Bounds on the magnetization curve of the spin-1/2 Heisenberg antiferromagnet on the frustrated bilayer dice lattice, J = (1/4, 1, 1, 1/4)

Spins 1/2 sit on the infinite frustrated bilayer dice lattice. Its 2D cell has six sites (A1, A2, B1 to B4), and B1(−1,0) is B1 shifted by (−1,0) cells. Each cell's 27 bonds form four symmetry classes:
class 1, J₁ = 1/4: A1–B1, A1–B1(−1,0), A1–B1(−1,1), A1–B2, A1–B2(−1,0), A1–B2(0,−1), A2–B3, A2–B3(−1,0), A2–B3(0,−1), A2–B4, A2–B4(−1,0), A2–B4(−1,1) (in a layer, making separate nets)
class 2, J₂ = 1: B1–B4, B2–B3 (rungs, making dimers)
class 3, J₃ = 1: A1–A2 (rungs, making dimers)
class 4, J₄ = 1/4: A1–B3, A1–B3(−1,0), A1–B3(0,−1), A1–B4, A1–B4(−1,0), A1–B4(−1,1), A2–B1, A2–B1(−1,0), A2–B1(−1,1), A2–B2, A2–B2(−1,0), A2–B2(0,−1) (diagonals between the layers, making separate nets)
H = Σ J Sᵢ·Sⱼ − h Σ Sᶻᵢ counts each bond once, with ħ = 1. Bound the ground-state energy per site e at every h ≥ 0, and the field h* at which all spins become polarized.

Decimal bounds and ranges are rounded outwards (lower ends down, upper ends up), the cone's coefficient of sin²θ up and its highest h down. Nonzero gaps and the trial energy's size come from the rounded bounds.

Let c₁, c₂, c₃, c₄ be the mean of ⟨S·S⟩ over each class, and m that of ⟨Sᶻ⟩, which by site letter is m = (1/3)m(A) + (2/3)m(B). Then e = (1/2)c₁ + (1/3)c₂ + (1/6)c₃ + (1/2)c₄ − hm. A piece with total spin T has Tᶻ ≤ T, so any rising line under its levels, plotted against T, is an operator inequality in Tᶻ. Averaged over the piece's symmetry copies, it holds for these means in any state. S₁, S₂, … are a piece's spins as listed, and a sum of spins shares its letter with its quantum number.

The bond A1–B1 has levels −3/4, 1/4 at T = 0, 1, so c₁ ≥ max[−3/4, m(A) + m(B) − 3/4].
The bond B1–B4 likewise gives c₂ ≥ max[−3/4, 2m(B) − 3/4].
The bond A1–A2 likewise gives c₃ ≥ max[−3/4, 2m(A) − 3/4].
The bond A1–B3 likewise gives c₄ ≥ max[−3/4, m(A) + m(B) − 3/4].
(a) On the tetrahedron {A1, A2, B2, B3}, T = S₁+S₂+S₃+S₄ gives S₁·S₂ + S₁·S₃ + S₁·S₄ + S₂·S₃ + S₂·S₄ + S₃·S₄ = (1/2)T(T+1) − 3/2. Its lowest level for each T is −3/2, −1/2, 3/2 at T = 0, 1, 2, and Tᶻ averages to 2m(A) + 2m(B). So
  2c₁ + c₂ + c₃ + 2c₄ ≥ max[−3/2, 2m(A) + 2m(B) − 3/2, 4m(A) + 4m(B) − 5/2].
(b) On the 5-site piece {A1, A2, B1, B2, B3}, K = S₄+S₅, L = S₃+K and T = S₁+S₂+L give 2(S₁·S₂ + S₁·L + S₂·L) + 3S₄·S₅ = T(T+1) − L(L+1) + (3/2)K(K+1) − 15/4. Its lowest level for each T is −15/4, −3/4, 17/4 at T = 1/2, 3/2, 5/2, and Tᶻ averages to 2m(A) + 3m(B). So
  6c₁ + 3c₂ + 2c₃ + 6c₄ ≥ max[−15/4, 6m(A) + 9m(B) − 21/4, 10m(A) + 15m(B) − 33/4].

Minimizing e under these, with c₁ ≤ 1/4, c₂ ≤ 1/4, c₃ ≤ 1/4, c₄ ≤ 1/4, |m(A)| ≤ 1/2 and |m(B)| ≤ 1/2, gives a broken line:
h | optimal c₁, c₂, c₃, c₄ | optimal m(A), m(B) | e ≥
0 to 1/2 | 1/4, −3/4, 1/4, −7/12 | 1/6, 0 | −3/8 − (1/18)h
1/2 to 1 | 1/12, −5/12, 1/4, −7/12 | 0, 1/6 | −25/72 − (1/9)h
1 to 3/2 | 1/4, 1/4, −3/4, −3/4 | −1/2, 1/2 | −7/24 − (1/6)h
3/2 to 5/2 | 1/4, 1/4, −3/4, −1/4 | 0, 1/2 | −1/24 − (1/3)h
above 5/2 | 1/4, 1/4, 1/4, 1/4 | 1/2, 1/2 | 3/8 − (1/2)h
As e is concave in h, and its slope is at least −1/2, only the corners need proof, each by a positive combination of the inequalities:
  h = 0: e = (1/12)c₂ + (1/12)(6c₁ + 3c₂ + 2c₃ + 6c₄) ≥ −1/16 − 5/16 = −3/8
  h = 1/2: e = (1/12)(c₂ − 2m(B)) + (1/36)(−c₃) + (1/12)(2c₁ + c₂ + c₃ + 2c₄ − 2m(A) − 2m(B)) + (1/18)(6c₁ + 3c₂ + 2c₃ + 6c₄) ≥ −1/16 − 1/144 − 1/8 − 5/24 = −29/72
  h = 1: e = (1/12)(c₂ − 2m(B)) + (1/36)(6c₁ + 3c₂ + 2c₃ + 6c₄) + (1/18)(6c₁ + 3c₂ + 2c₃ + 6c₄ − 6m(A) − 9m(B)) ≥ −1/16 − 5/48 − 7/24 = −11/24
  h = 3/2: e = (1/12)(−m(B)) + (1/12)(c₂ − 2m(B)) + (1/12)(6c₁ + 3c₂ + 2c₃ + 6c₄ − 6m(A) − 9m(B)) ≥ −1/24 − 1/16 − 7/16 = −13/24
  h = 5/2: e = (1/4)(−m(B)) + (1/12)(c₂ − 2m(B)) + (1/12)(6c₁ + 3c₂ + 2c₃ + 6c₄ − 10m(A) − 15m(B)) ≥ −1/8 − 1/16 − 11/16 = −7/8

Trial states give upper bounds. In the cone state the spins have azimuth 0° at A1, 0° at A2, 135° at B1, 135° at B2, 225° at B3, 225° at B4 in every cell, and one polar angle θ. So e ≤ −0.1351 sin²θ + (3/8) cos²θ − (1/2)h cos θ, which is least at cos θ ≈ 0.4901 h, up to 1.
State 1 has each class-2 bond at its lowest level with T = Tᶻ = 0, and the other spins up: c₁ = 0, c₂ = −3/4, c₃ = 1/4, c₄ = 0 and m = 1/6, so e ≤ −5/24 − (1/6)h.
State 2 has each class-3 bond at its lowest level with T = Tᶻ = 0, and the other spins up: c₁ = 0, c₂ = 1/4, c₃ = −3/4, c₄ = 0 and m = 1/3, so e ≤ −1/24 − (1/3)h.
State 3 has all spins up: c₁ = 1/4, c₂ = 1/4, c₃ = 1/4, c₄ = 1/4 and m = 1/2, so e ≤ 3/8 − (1/2)h.

The pieces are added one at a time below. Gaps are relative to 0.208, the size of the trial energy at h = 0. The last column is what the inequalities allow once e is at most the trial energy, before that is rounded.
h | e ≥ from bonds | with (a) | with (b) | e ≤ | gap | m over its saturated value
0 | −1.125 | −0.459 | −0.375 | −0.208 (state 1) | 80% | ≤ 0.45
0.5 | −1.125 | −0.459 | −0.403 | −0.291 (state 1) | 54% | ≤ 0.50
1 | −1.125 | −0.542 | −0.459 | −0.375 (state 1) | 40% | ≤ 0.67
1.5 | −1.125 | −0.625 | −0.542 | −0.541 (state 2) | 0% (both are −13/24) | 0.33 to 0.67
2 | −1.125 | −0.792 | −0.709 | −0.708 (state 2) | 0% (both are −17/24) | 2/3

For 3/2 < h < 5/2 the lower bound meets state 2, which proves a magnetization plateau at m = 1/3, or 2/3 of saturation. Above h = 5/2 the lower bound equals the polarized state's energy, so h* ≤ 5/2 = 2.5. The cone is lower than that state up to h = 2.040. Small tilts εu, with u = −1, 1, 0, 0, 0, 0 on A1, A2, B1, B2, B3, B4, do better. As Σ(uᵢ − uⱼ)² is 12, 0, 4 and 12 by class, they change a cell's energy by ε²/2 times hΣSᵢuᵢ² − ΣJSᵢSⱼ(uᵢ − uⱼ)² = h − 5/2, which is negative for h < 5/2. So h* = 5/2 exactly.